The shared proton in N-formylformimidic acid

In N-formylformimidic acid (SMILES O=C/N=C\O), let x be the part of the nuclei's displacement that changes sign when the proton moves from one O to the other, and y the accompanying part that does not, in mass-weighted units of 0.351 and 0.451 √u Å. In cm⁻¹, on the whole plane,

H = −136 ∂²/∂x² − 82.8 ∂²/∂y² + V(x) + 1960(y − x²)², V = −1922.9x² + 1047.4x⁴.

The surface was fitted to MP2/def2-TZVPP energies near the valley, for |x| ≤ 1 (rms error 40 cm⁻¹); the rounded numbers define H. With other modes frozen and an approximate barrier, its splittings can be far from the molecule's. Bound the lowest levels that are even and odd in x, E₀ and E₁, and δ = E₁ − E₀. All claims are about this model, not about experiment.

Bounds, including intermediate ones, derived ones and any figure marked "at least", are rounded outwards (lower ones down, upper ones up). Percentages and values of δ come from the printed numbers.

The valley y = x² has minima of −882.6 at x = ±0.958. At each x, the motion in y is an oscillator with ground energy √(82.8·1960) ≥ 402.849. Replacing it by that number lowers H (Brattsev and Epstein's form of the Born–Oppenheimer bound). The remaining −136 d²/dx² + V has certified levels above −331.122 and −161.057, so E₀ and E₁ are at least 71.727 and 241.792.

The same oscillator state, f(x)exp(−a(y − x²)²/2) with a = √(1960/82.8), gives Born and Huang's upper bounds. Its dependence on x adds 2·136·ax² ≤ 1323.4x² to V, and the levels are at most 563.438 and 1127.538. Holding the Gaussian at y = 0.3 instead turns V into 176.4 − 3098.9x² + 3007.4x⁴, and gives 388.402 and 783.102.

For a convergent lower bound, set aside 0.2 of the spring as a fixed oscillator:

1960(y − x²)² = 392(y − 0.3)² + 1568S² − (392/0.8)(x² − 0.3)², S = y − 0.3 − (x² − 0.3)/0.8.

V plus the negative term is about −16905.45 + 4502.5x² + 557.4(x² − 5.5)². So H is two oscillators, with quanta 1565.0 and 360.32, plus squares. Bazley and Fox's S² ≥ SPS, with P the projector on products of N states in x, of one parity, and L in y, and the like for the other square, leaves a finite matrix. The upper ends are Ritz values in (N + 1) × (L + 1) states. Past 8 × 6, each row is the tightest on E₀ of three sizes tried.

N × L | E₀ | E₁ | δ | time
3 × 2 | [−5973, 325] | [−4349, 575] | [−4674, 6548] | 20 ms
4 × 3 | [−2466, 312] | [−961, 547] | [−1273, 3013] | 30 ms
6 × 4 | [289, 304] | [516, 541] | [212, 252] | 30 ms
8 × 6 | [299.3, 300.9] | [535.0, 537.0] | [234.1, 237.7] | 40 ms
8 × 11 | [300.537, 300.555] | [536.583, 536.603] | [236.028, 236.066] | 60 ms
11 × 15 | [300.55163, 300.55184] | [536.59951, 536.59968] | [236.04767, 236.04805] | 200 ms

This passes the adiabatic lower bound at 6 × 4. Relative to the zero-point energy 1180, that bound is off by 19%, Born and Huang's by 22% and the fixed Gaussian's by 7.4%. For this model of N-formylformimidic acid, the best bounds above give 236.04767 ≤ δ ≤ 236.04805. Differences of one-sided bounds are not bounds: the valley alone gives δ ≈ 170.065 (too low), Born and Huang's state gives δ ≈ 564.1 (too high) and the fixed Gaussian gives δ ≈ 394.7 (too high). E₀ lies below the saddle's energy plus the zero-point energy in y, by at least 100.

Gaps and ratios use the printed bounds unless stated. Intermediate decimals and uncertified values are each rounded from full precision.